Raising a 2-RDM bound without knowing the answer: 11 electrons in 8 orbitals of Ni(OH)(CH₃)⁺ with its Ni–O bond stretched to 2.40 Å

Ni(OH)(CH₃)⁺, linear at the metal, with its Ni–O bond stretched from 1.70 to 2.40 Å. Its heavy atoms lie in the xy plane. Bond lengths in Å: Ni–C 1.86. We keep 11 electrons in 8 localized ROHF/def2-SVP orbitals of the quartet, and freeze the other 34. Filled in the mean field: 1 = sp(O), 2 = dz²(Ni), 3 = σ(Ni–C), 4 = pz(O). Half filled: 5 = dxz(Ni), 6 = dyz(Ni), 7 = p(O). Empty: 8 = σ*(Ni–C).

H = Σ h_pq E_pq + ½ Σ (pq|rs)(E_pq E_rs − δ_qr E_ps), where E_pq = a_p†a_q + b_p†b_q, and a and b annihilate up and down electrons. Our bounds are for this finite model, defined by these rounded integrals, with h_pq = h_qp, (pq|rs) = (qp|rs) = (rs|pq) and all others zero. Repulsion integrals under 4 were replaced by their mean field. All energies are in millihartree.
h11 = −5358, h22 = −5871, h33 = −3532, h44 = −4752, h55 = −5845, h66 = −5847, h77 = −4804, h88 = −3226, h12 = −4, h13 = −65, h17 = −83, h18 = 211, h23 = 75, h27 = −2, h28 = 147, h37 = −81, h38 = −211, h46 = −15, h78 = 112
(11|11) = 860, (11|22) = 242, (11|33) = 167, (11|44) = 721, (11|55) = 241, (11|66) = 247, (11|77) = 723, (11|88) = 238, (22|22) = 1032, (22|33) = 389, (22|44) = 214, (22|55) = 990, (22|66) = 976, (22|77) = 220, (22|88) = 364, (33|33) = 489, (33|44) = 154, (33|55) = 387, (33|66) = 398, (33|77) = 157, (33|88) = 348, (44|44) = 780, (44|55) = 214, (44|66) = 218, (44|77) = 706, (44|88) = 215, (55|55) = 1053, (55|66) = 966, (55|77) = 219, (55|88) = 364, (66|66) = 1043, (66|77) = 224, (66|88) = 366, (77|77) = 790, (77|88) = 218, (88|88) = 308
(14|14) = 112, (17|17) = 112, (18|18) = 16, (23|23) = 5, (25|25) = 26, (26|26) = 31, (28|28) = 8, (36|36) = 5, (38|38) = 83, (47|47) = 39, (56|56) = 41, (58|58) = 5, (68|68) = 5, (78|78) = 9
(11|12) = −4, (11|13) = 13, (11|18) = −85, (11|27) = −5, (11|28) = −5, (11|37) = 24, (11|38) = 30, (11|46) = −13, (11|78) = −46, (22|12) = 6, (22|17) = 25, (22|18) = 10, (22|23) = −9, (22|27) = 8, (22|28) = −41, (22|37) = −4, (22|38) = 44, (22|46) = 15, (22|78) = 12, (33|13) = −13, (33|17) = 13, (33|18) = 12, (33|23) = −12, (33|37) = −20, (33|38) = −97, (33|46) = 5, (33|78) = 16, (44|13) = 10, (44|17) = −11, (44|18) = −66, (44|27) = −4, (44|28) = −4, (44|37) = 22, (44|38) = 26, (44|46) = −16, (44|78) = −49, (55|12) = 5, (55|17) = 24, (55|18) = 10, (55|23) = −9, (55|27) = 7, (55|28) = −37, (55|38) = 46, (55|46) = 15, (55|78) = 12, (66|12) = 6, (66|17) = 26, (66|18) = 10, (66|23) = −11, (66|27) = 8, (66|28) = −42, (66|37) = −4, (66|38) = 39, (66|46) = 16, (66|78) = 13, (77|13) = 10, (77|17) = −28, (77|18) = −63, (77|27) = −5, (77|28) = −4, (77|37) = 25, (77|38) = 26, (77|46) = −14, (77|78) = −56, (88|17) = 19, (88|18) = 4, (88|23) = −5, (88|28) = −4, (88|37) = −6, (88|38) = −38, (88|46) = 4, (88|78) = 9
(13|17) = 5, (13|38) = 8, (14|47) = −7, (14|48) = −10, (17|18) = −6, (17|78) = −4, (18|78) = 9, (23|28) = 4, (23|38) = 6, (37|38) = 11, (38|78) = −5

We want a good lower bound on the energy E of the lowest quartet, and will compare with a trial state only at the end. The variational 2-RDM (two-electron reduced density matrix) lower bound, or bootstrap, is a semidefinite program. Its unknowns are the one- and two-body moments (expectation values), and it minimizes ⟨H⟩ under conditions that the true state meets. The moments that it finds, the minimizer, need not be those of any state. They can be taken real, and averaged over spin rotations and the changes of orbitals' signs that leave H unchanged. For an open shell, averaging over rotations makes the program smaller but the bound weaker. We start with the sum rules ⟨N⟩ = 11, ⟨E_pq N⟩ = 11⟨E_pq⟩ and ⟨S²⟩ = 15/4, and with ⟨O†O⟩ ≥ 0 for every O that removes two electrons (the P condition), adds two (Q) or moves one (G). At each step we try further conditions, going on to larger ones, up to a limit, if none gains much. We shortlist them by their results, and from that list keep the cheapest that gains at least nine tenths as much as the best.

For orbital 1, say, α1 = a1†a1, β1 = b1†b1, α1′ = 1 − α1, n1 = E11, m1 = 2 − n1, S1 is its spin, and s1 projects on single occupation. Numbers are computed in floating point unless they are called proved. Proved bounds are rounded outwards. Unproved energies and gains can be off by 1 in their last digit, as we round them so that they add up. Working uses the printed numbers, an expectation value given without working uses the unrounded moments, and a 0 may be a small number rounded.

Step 1. P, Q and G give −32957.338. We show a few of the moments, rounded, in units of 10⁻⁴.
moment | meaning | minimizer
n8 | electrons in σ*(Ni–C) | 265
m3 | holes in σ(Ni–C) | 249
m7 | holes in p(O) | 94
m3n8 | holes in σ(Ni–C) times electrons in σ*(Ni–C) | 488
m7n8 | holes in p(O) times electrons in σ*(Ni–C) | 132
m3m7 | holes in σ(Ni–C) times holes in p(O) | 115
S5·S6 | spin correlation of dxz(Ni) and dyz(Ni) | 2494
S4·S5 | spin correlation of pz(O) and dxz(Ni) | 2478
S4·S6 | spin correlation of pz(O) and dyz(Ni) | 2207
E83² | a pair from σ(Ni–C) to σ*(Ni–C) | −2154
E87 | an electron from p(O) to σ*(Ni–C) | 372
E87² | a pair from p(O) to σ*(Ni–C) | −297

Erdahl's T1 condition is ⟨O†O + OO†⟩ ≥ 0 for any sum O of products of three annihilators. The three-body terms cancel. T2 is like T1, but for products of a creator followed by two annihilators. The negative eigenvalues of the whole T1 matrix, over spin orbitals, add up to −889 in those units, with most weight on products of the orbitals 456 (18%), 358 (17%), 368 (15%) and 348 (13%). Those of T2 add up to −3563, led by 8†58 (5%), 4†56 (5%), 6†45 (5%) and 5†38 (4%).

To find the numbered tests, we scan thousands of simple inequalities at the minimizer, and pick a few that it breaks, favouring short ones with a large estimated gain.

(1) X = α5 + β8 − α8 takes integer values, so X(X − 1) ≥ 0.
⟨½X(X − 1)⟩ = ⟨α8 − α5α8 + α5β8 − α8β8⟩ = 133 − 88 + 45 − 126 = −36, which is impossible.

(2) While σ*(Ni–C) holds one electron, the other orbitals have spin 1 or 2, to make 3/2 in all. Then S8·S = ½(S² + S8² − (S − S8)²) is 5/4 or −¾. So S8·S ≤ (5/4) s8.
⟨S8·S⟩ = ⟨¾ s8 + S1·S8 + S2·S8 + S3·S8 + S4·S8 + S5·S8 + S6·S8 + S7·S8⟩ = ¾(14) + 0 + 0 + (−3) + 38 + 65 + 52 + (−7) = 155.5
⟨(5/4) s8 − S8·S⟩ = (5/4)(14) − 155.5 = −138, which is impossible.

T2′ extends T2 by letting each of its two squares add its own single annihilators, on any of the same orbitals, to O. Braces limit O to some orbitals. Three sets in braces give the orbitals for each of O's three factors. Doublet or quartet limits O to that spin. We can ask that a few orbitals have a positive reduced density matrix, with only the electron numbers and spins that the other orbitals can complete. Its higher moments are new unknowns, shared with any other condition on those orbitals.
A condition's cost is its number of Lagrange multipliers: one for an equation or inequality, and r(r + 1)/2 for each spin block with r rows, which makes 6304 for P, Q and G. Its least eigenvalue is that of its matrix at the current minimizer, in the moments' units, with a row for each distinct product of operators. Its gain is the rise in the bound when we add it and solve again. A density matrix has a row for each allowed state. Higher moments are chosen to make the least eigenvalue as large as possible, even where kept conditions share them.
To search for good orbitals for a type of condition, we estimate the gains of many choices, solve with up to three of the most promising, and list the best. Other candidates may just take the orbitals of a numbered test. In all we solve with 13 conditions, and list 9.
condition | cost | least eigenvalue | gain
(2) alone | 1 | – | 0.106
(2) for every choice of orbitals | 8 | – | 0.208
T1 on {3}{8}{5,6} | 13 | −76 | 0.220
doublet T2 on {4,5,6}†{3}{8} | 21 | −77 | 0.271
(1) for every choice of orbitals | 56 | – | 0.217
T1 on {3,5,6,8} | 220 | −76 | 0.247
T2′ on {4,6,8}†{8}{3,5} | 274 | −81 | 0.258
quartet T2 on {1,3,7,8} | 300 | −18 | 0.035
density matrices of all pairs | 392 | −31 | 0.307
We keep the density matrices of all pairs, and the bound rises to −32957.031.

Step 2. The unit is now 10⁻⁵. From here on we mostly pick moments that have changed a lot, or that a test below depends on.
moment | meaning | last minimizer | minimizer
m7 | holes in p(O) | 945 | 569
S4·S5 | spin correlation of pz(O) and dxz(Ni) | 24785 | 24884
S4·S6 | spin correlation of pz(O) and dyz(Ni) | 22070 | 24634
S5·S8 | spin correlation of dxz(Ni) and σ*(Ni–C) | 651 | 33
E81E87 | electrons from sp(O) to σ*(Ni–C) and from p(O) to σ*(Ni–C) | −1503 | −1600

The negative eigenvalues of T1 add up to −2499, led by 366 (11%), 356 (9%), 348 (8%) and 368 (7%). Those of T2 add up to −11541, led by 8†38 (5%), 3†38 (3%), 6†48 (3%) and 4†36 (3%).

(3) X = α4 + β4 + α8 − α7′ − β7′ − 1 takes integer values, so X(X − 1) ≥ 0.
⟨½X(X − 1)⟩ = ⟨1 − α4 − β4 + 2 α7′ + 2 β7′ − α8 + α4β4 − α4α7′ − β4α7′ − α4β7′ − β4β7′ + α4α8 + β4α8 + α7′β7′ − α7′α8 − β7′α8⟩ = 100000 − 50198 − 50198 + 2(285) + 2(285) − 1249 + 396 − 236 − 258 − 258 − 236 + 681 + 659 + 24 − 190 − 151 = −74, which is impossible.

(4) Let T = S4 + S6, the spin of pz(O) and dyz(Ni), and R = S − T. They must couple to spin 3/2, so T·S = ½(S² + T² − R²) is 0 if T² = 0, and otherwise has these ranges: T² = ¾, −¾ to 5/4; T² = 2, −3/2 to 5/2. So 1 + 2 T² − 2 T·S ≥ 0.
⟨T·R⟩ = ⟨S1·S4 + S2·S4 + S3·S4 + S4·S5 + S4·S7 + S4·S8 + S1·S6 + S2·S6 + S3·S6 + S5·S6 + S6·S7 + S6·S8⟩ = −13 + 31 + 34 + 24884 + 33 + 33 + 10 + 8 + 34 + 24938 + 124 + 33 = 50149
With T·S = T² + T·R, ⟨1 + 2 T² − 2 T·S⟩ = ⟨1 − 2 T·R⟩ = 100000 − 2(50149) = −298, which is impossible.

We solve with 23 conditions, and list 12. From a long list like this one we also drop some at random, but never the best of all.
condition | cost | least eigenvalue | gain
(3) alone | 1 | – | 0.032
(4) alone | 1 | – | 0.014
doublet T2 on {4,5,6}†{3}{8} | 21 | −52 | 0.001
(4) for every choice of orbitals | 28 | – | 0.015
density matrix of {4,7,8} | 77 | −7.2 | 0.149
T1 on {4,6}{3,4,6}{6,7,8} | 259 | −211 | 0.019
T1 on {1,3,4,7,8} | 875 | −90 | 0.047
quartet T2 on {1,4,7,8}†{1,4,7,8}{2,3,4,7,8} | 1596 | −40 | 0.063
T1 on {3,7,8}{1,4,6,8}{1,3,4,6,7} | 2020 | −270 | 0.063
T1 on {1,2,3,4,7,8} | 2695 | −93 | 0.141
T2′ on {1,4,7,8}†{5,8}{1,3,4,6,8} | 4761 | −202 | 0.062
T1 on {1,4,6,8}{2,3,7,8}{1,2,3,4,6,7} | 5217 | −272 | 0.143
The last addition has cut the gain of doublet T2 on {4,5,6}†{3}{8} from 0.271 to 0.001. We keep the density matrix of {4,7,8}, and the bound rises to −32956.882.

Step 3. The unit is now 10⁻⁴.
moment | meaning | last minimizer | minimizer
m7 | holes in p(O) | 57 | 25
s4 | pz(O) singly occupied | 9960 | 9986
S4·S5 | spin correlation of pz(O) and dxz(Ni) | 2488 | 2496
S5·S6 | spin correlation of dxz(Ni) and dyz(Ni) | 2494 | 2497
E81² | a pair from sp(O) to σ*(Ni–C) | −193 | −218

The negative eigenvalues of T1 add up to −146, led by 348 (22%), 368 (21%), 358 (9%) and 366 (5%). Those of T2 add up to −721, led by 3†34 (6%), 3†36 (5%), 4†38 (5%) and 8†48 (5%).

(5) While dxz(Ni) holds one electron, the other orbitals have spin 1 or 2, to make 3/2 in all. Then S5·S = ½(S² + S5² − (S − S5)²) is 5/4 or −¾. So S5·S ≤ (5/4) s5.
⟨S5·S⟩ = ⟨¾ s5 + S1·S5 + S2·S5 + S3·S5 + S4·S5 + S5·S6 + S5·S7 + S5·S8⟩ = ¾(9996) + 2 + 1 + 3 + 2496 + 2497 + 6 + 3 = 12505
⟨(5/4) s5 − S5·S⟩ = (5/4)(9996) − 12505 = −10, which is impossible.

We solve with 7 conditions, and list 5.
condition | cost | least eigenvalue | gain
(5) for every choice of orbitals | 8 | – | 0.010
T2′ on {1,4,7,8}†{4,8}{1,3,8} | 1695 | −3.0 | 0.064
quartet T2 on {4,6,8}†{1,3,4,6,7,8}{2,3,4,6,7,8} | 2016 | −3.2 | 0.062
T1 on {1,4,6,8}{2,3,7,8}{1,2,3,4,6,7} | 5217 | −20 | 0.115
T1 on {1,2,3,5,6,7,8} | 6958 | −7.3 | 0.129
We keep T1 on {1,2,3,5,6,7,8}, and the bound rises to −32956.753.

Step 4. The unit is now 10⁻⁵.
moment | meaning | last minimizer | minimizer
m1m3 | holes in sp(O) times holes in σ(Ni–C) | 83 | 15
S4·S6 | spin correlation of pz(O) and dyz(Ni) | 24787 | 24894
S5·S7 | spin correlation of dxz(Ni) and p(O) | 57 | 14
S6·S7 | spin correlation of dyz(Ni) and p(O) | 56 | 7
E83E87 | electrons from σ(Ni–C) to σ*(Ni–C) and from p(O) to σ*(Ni–C) | 2015 | 2082

The negative eigenvalues of T1 add up to −701, led by 366 (12%), 468 (11%), 458 (10%) and 568 (9%). Those of T2 add up to −3848, led by 8†38 (4%), 3†38 (4%), 4†36 (4%) and 6†48 (3%).

(6) X = α1′ + β1′ + α3′ + α7′ − α8 takes integer values, so X(X − 1) ≥ 0.
⟨½X(X − 1)⟩ = ⟨α8 + α1′β1′ + α1′α3′ + β1′α3′ + α1′α7′ + β1′α7′ − α1′α8 − β1′α8 + α3′α7′ − α3′α8 − α7′α8⟩ = 1186 + 11 + 3 + 4 + 0 + 6 − 26 − 28 + 8 − 1103 − 69 = −8, which is impossible.

(7) This tests the amplitude for moving an electron from pz(O) to dyz(Ni) with the T1 operators u = a3a6b6, v = a3a4b6 and w = a3b4a6, writing (u,v) for ⟨u†v + vu†⟩.
(u,u) = ⟨α3α6β6 + α3′α6′β6′⟩ = ⟨α3′ − α3′α6 − α3′β6 + α6β6⟩ = 1105 − 562 − 571 + 32 = 4
(v,v) = ⟨α3α4β6 + α3′α4′β6′⟩ = ⟨α3′ − α3′α4 − α3′β6 + α4β6⟩ = 1105 − 551 − 571 + 16730 = 16713
(w,w) = ⟨α3β4α6 + α3′β4′α6′⟩ = ⟨α3′ − α3′β4 − α3′α6 + β4α6⟩ = 1105 − 564 − 562 + 16730 = 16709
(u,v) = ⟨−a6†a4α3′ + a6†a4β6⟩ = −87 + 13 = −74
(u,w) = ⟨b6†b4α3′ − b6†b4α6⟩ = 87 − 13 = 74
(v,w) = ⟨−a4†b6†b4a6⟩ = 16596
For O = 3u + v − w, (O,O) = 9(4) + 16713 + 16709 + 6(−74) − 6(74) − 2(16596) = −622, which is impossible.

We solve with 11 conditions, and list 9.
condition | cost | least eigenvalue | gain
(6) alone | 1 | – | 0.002
(7) for every choice of orbitals | 336 | – | 0.000
density matrix of {1,3,7,8} | 438 | −0.83 | 0.027
quartet T2 on {4,8}†{1,3,4,6,7,8}{2,3,4,6,7,8} | 903 | −11 | 0.019
T1 on {4,6}{4,5,6,7}{1,3,4,5,6,8} | 1568 | −96 | 0.004
doublet T2 on {3,4,5,6,7,8}†{3,4,6,8}{3,5,6,8} | 9591 | −149 | 0.007
all of T1 | 15792 | −98 | 0.007
T2 on {3,4,5,6,7}†{3,4,5,6,8}{3,4,6,7,8} | 17385 | −119 | 0.013
doublet T2 on {3,4,5,6,7,8}†{3,4,5,6,8}{3,4,6,7,8} | 20910 | −201 | 0.029
We keep the density matrix of {1,3,7,8}, and the bound rises to −32956.726.

We stop here, as the conditions' gains have become small next to their total so far.

How much is still missing? The bound has risen by 0.612, while the sum of T2's negative eigenvalues, in units of 10⁻⁴, has gone from −3563 to −556. But that sum can't see what T2 itself misses, so a small one doesn't mean a small gap. To know, we need an upper bound.
A configuration lists the number of electrons in each orbital. The upper bound comes from a trial state, here the lowest quartet eigenvector, at −32956.512. Its main configurations, with their weights rounded down, are 22211120 98.7%, 22011122 1.0%, 22211111 0.05%, 22111121 0.04%, 22111112 0.02%. So the gap was 0.826 and is now 0.214, with 74% of it closed.

These four additions cost 7865. Leaving out each addition in turn would lose 0.012, 0.025, 0.083 and 0.027. For comparison, P, Q and G would leave 0.351 with all of T1 at a cost of 15792, or 0.004 with all of T2′ at a cost of 164856.

For the member of the multiplet with Sz = S, which S₊ annihilates, instead of the average over rotations, P, Q and G alone would cost 18200 and leave an energy gap of 0.174.

For the conditions that we kept, the Lagrange multipliers write H as a constant plus terms with nonnegative expectation values (a sum-of-squares certificate, too long to print). Rounding them and the trial state, checking in exact arithmetic and rounding the result outwards proves −32956.727 ≤ E ≤ −32956.511.
Evaluating the certificate in the trial state shows where the remaining gap is, rounded so as to add up: 0.050 in Q, 0.082 in G, 0.003 in the density matrices of all pairs, 0.010 in the density matrix of {4,7,8}, 0.048 in T1 on {1,2,3,5,6,7,8} and 0.021 in the density matrix of {1,3,7,8}. The other condition has under 0.001.